Four protons and four neutrons in the 0g9/2 shell with a Gaussian force: bounds on the lowest I = 2, T = 0 level

Four protons and four neutrons occupy one j = 9/2 orbit, a finite basis of 20 states, as in the simplest model of ⁸⁸Ru on a ⁸⁰Zr core. In MeV,
H = −2 n₀ − 0.89 n₁ − 0.41 n₂ − 0.48 n₃ − 0.22 n₄ − 0.43 n₅ − 0.13 n₆ − 0.56 n₇ − 0.07 n₈ − 1.25 n₉,
where n_J counts the pairs of angular momentum J = 0, …, 9 (isospin 1 for even J, 0 for odd). The pair energies come, scaled and rounded, from an attraction ∝ exp(−r²/μ²) in even partial waves, and a repulsion half as strong in odd ones, with μ = 0.5 in units of the oscillator length. Bound E, the lowest of the 41 levels with total spin I = 2 and isospin T = 0.

Bounds are rounded outwards (lower ones down, upper ones up), and the certificate's collected terms down. Gaps and percentages come from the printed numbers.

⟨H⟩ depends only on the mean n_J ≥ 0, so minimizing it under any conditions that every state obeys bounds E from below. There are 8·7/2 = 28 pairs, so E ≥ 28·(−2) = −56. Written as a sum over pairs, T² fixes Y = n₀ + n₂ + n₄ + n₆ + n₈ at T(T + 1)/2 + 3·8·6/8 = 18. Likewise I² fixes X = 2 n₁ + 6 n₂ + 12 n₃ + 20 n₄ + 30 n₅ + 42 n₆ + 56 n₇ + 72 n₈ + 90 n₉ at I(I + 1) + 8·6·j(j + 1) = 6 + 1188 = 1194. These sum rules give −40.62, at n₀ = 167/12, n₈ = 49/12 and n₉ = 10.

The square of the rank-k multipole operator (k = 2, …, 9) can't be negative. Recoupled into pairs, it is G_k = 8 + 2 Σ R_k(J) n_J ≥ 0, with R_k(J) = −10(−1)^J{9/2 9/2 J; 9/2 9/2 k} (a 6j symbol). The isovector one (k ≥ 1) is G′_k = 24 + 2 (Σ_(J even) − 3 Σ_(J odd)) R_k(J) n_J ≥ 0. The SO(5) quasi-spin Casimir gives n₀ = [(8 − v)(18 − v)/4 + t(t + 1)]/10 at seniority v and reduced isospin t. State counting allows (v, t) = (2, 1), (4, 2), (4, 0), (6, 1) and (8, 0), with n₀ = 13/5, 2, 7/5, 4/5 and 0, so n₀ ≤ 13/5.

Of these 18 inequalities the minimum violates ten. Each step imposes the violated one that raises the bound most. Only the closest runners-up are named, and bounds come from the unrounded minima.
1. Imposing n₀ ≤ 13/5 gives E ≥ −22.98, at n₀ = 13/5, n₂ = 679/55, n₈ = 168/55 and n₉ = 10. In its place, G₉ (which was −20) would give −27.41, G₅ (which was −21) would give −28.41 and G₇ (which was −20) would give −30.46.
2. G′₁ = 24 − (198 n₀ − 570 n₁ + 174 n₂ − 450 n₃ + 118 n₄ − 234 n₅ + 30 n₆ + 78 n₇ − 90 n₈ + 486 n₉)/99 is −49.2 there. Imposing G′₁ ≥ 0 gives E ≥ −20.17, at n₀ = 13/5, n₁ ≈ 3.46, n₂ ≈ 7.73, n₈ ≈ 7.67 and n₉ ≈ 6.54. In its place, G₉ (which was −11) would give −20.81, G′₃ (which was −10) would give −22.20 and G₃ (which was −2.9) would give −22.76.
3. G′₉ = 24 − (92378 n₀ + 226746 n₁ + 50388 n₂ + 81396 n₃ + 11628 n₄ + 11628 n₅ + 969 n₆ + 513 n₇ + 19 n₈ + 3 n₉)/46189 is −6.62 there. Imposing G′₉ ≥ 0 gives E ≥ −19.01, at n₀ = 13/5, n₁ ≈ 1.19, n₂ ≈ 7.73, n₃ ≈ 2.56, n₈ ≈ 7.67 and n₉ ≈ 6.25. In its place, G₃ (which was −11) would give −19.30.
4. G₃ = 8 − (6006 n₀ + 4550 n₁ + 2093 n₂ − 555 n₃ − 2429 n₄ − 2709 n₅ − 1120 n₆ + 1568 n₇ + 2940 n₈ − 1764 n₉)/3003 is −7.76 there. Imposing G₃ ≥ 0 gives E ≥ −18.94, at n₀ = 13/5, n₁ ≈ 2.51, n₂ ≈ 2.73, n₃ ≈ 1.07, n₄ ≈ 6.35, n₈ ≈ 6.32 and n₉ ≈ 6.42. In its place, G₉ (which was −2.2) would give −18.98.
5. G′₂ = 24 + (66 n₀ − 174 n₁ + 43 n₂ − 69 n₃ + n₄ + 57 n₅ − 32 n₆ + 96 n₇ − 12 n₈ − 108 n₉)/33 is −5.8 there. Imposing G′₂ ≥ 0 gives E ≥ −18.71, at n₀ = 13/5, n₁ ≈ 2.55, n₂ ≈ 3.13, n₄ ≈ 5.85, n₅ ≈ 1.34, n₈ ≈ 6.43 and n₉ ≈ 6.11.
6. G₅ = 8 − (858 n₀ + 338 n₁ − 247 n₂ − 387 n₃ − 17 n₄ + 339 n₅ + 104 n₆ − 376 n₇ + 204 n₈ − 36 n₉)/429 is −0.78 there. Imposing G₅ ≥ 0 gives E ≥ −18.66, at n₀ = 13/5, n₁ ≈ 2.32, n₂ ≈ 3.24, n₃ ≈ 0.421, n₄ ≈ 5.70, n₅ ≈ 1.12, n₈ ≈ 6.46 and n₉ ≈ 6.13.
Now all 18 hold, and G′₉ is no longer tight. For a certificate, subtract the conditions with rounded multipliers, collect terms, and give all 28 pairs the lowest coefficient:
H ≥ H − 1.266 (13/5 − n₀) − 0.1059 G′₁ − 0.1223 G₃ − 0.05936 G′₂ − 0.06086 G₅ − 0.6867 (Y − 18) − 0.003866 (X − 1194)
≥ 8.2534 − 0.9613 n₀ − 0.9613 n₁ − 0.9610 n₂ − 0.9612 n₃ − 0.9610 n₄ − 0.9611 n₅ − 0.9203 n₆ − 0.8553 n₇ − 0.9611 n₈ − 0.9608 n₉
≥ 8.2534 − 28·0.9613 ≥ −18.67. The unrounded certificate, which isn't printed, proves the stronger −18.66.
Leaving out one group at a time, the linear program falls to −20.61 without the G′_k, to −19.72 without seniority and to −19.01 without the odd-rank G_k, and can spare the even-rank G_k.

Trial states in this sector bound E from above. One of greatest G₂, with n_J ≈ 1.71, 1.13, 3.78, 1.59, 4.86, 1.13, 1.61, 1.10, 6.04, 5.05, gives E ≤ −15.84. The best I = 2, T = 0 vector in 2,486 determinants (0.1 s), with n_J ≈ 2.43, 0.99, 3.20, 1.34, 3.75, 1.37, 3.03, 1.66, 5.60, 4.64, gives E ≤ −16.61. The best vector's excess of 2.06 MeV over −18.67 comes from the certificate's terms (multiplier times value in the unrounded state), led by 0.05936·12.1 for G′₂ (35%), 0.1059·4.20 for G′₁ (22%), 1.266·0.172 for (13/5 − n₀) (11%), 0.06086·2.93 for G₅ (9%) and 0.106·1.66 for n₇ (9%).

For O of the form a†a†a† (T1) or a†a†a (T2), the three-body terms of O†O + OO† ≥ 0 cancel, which leaves 49 matrix conditions on the n_J, of size ≤ 10. Step 6 violates 29, above all T2 at rank 5/2 and isospin 1/2. That one implies −23 n₀ − 55 n₁ + 50 n₂ + 8 n₃ + 16 n₄ + 18 n₅ + 8 n₆ + 117 n₇ − 18 n₈ − 27 n₉ ≥ 0, where step 6 has −192, and this cut alone gives −18.23. With all 49, a minimum (uncertified) has n_J ≈ 2.60, 1.30, 3.16, 1.24, 4.15, 1.17, 2.24, 1.24, 5.85, 5.05.
conditions | E ≥ | gap | time
sum rules | −40.62 | 458% | <1 ms
linear program | −18.66 | 39% | 3 ms
+ T1 | −18.53 | 37% | 40 ms
+ T2 | −17.37 | 15% | 0.1 s
Gaps to the upper bound are shares of the 5.24 MeV of binding below −11.37, the mean energy of all T = 0 states. So −17.37 ≤ E ≤ −16.61 MeV, with the lower bound from the T2 row, whose own certificate isn't printed.

For 8 nucleons and I = 2, each isospin has its own value of Y, and so its own two lower bounds and upper bound:
T | levels | linear program | + T1, T2 | E ≤
0 | 41 | −18.66 | −17.37 | −16.61
1 | 53 | −17.72 | −16.37 | −14.62
2 | 32 | −15.62 | −14.19 | −13.30
3 | 5 | −11.78 | −10.89 | −9.11
4 | 1 | −5.86 | −5.82 | −5.75
This proves that T = 0 lies lowest, by at least 0.24 MeV.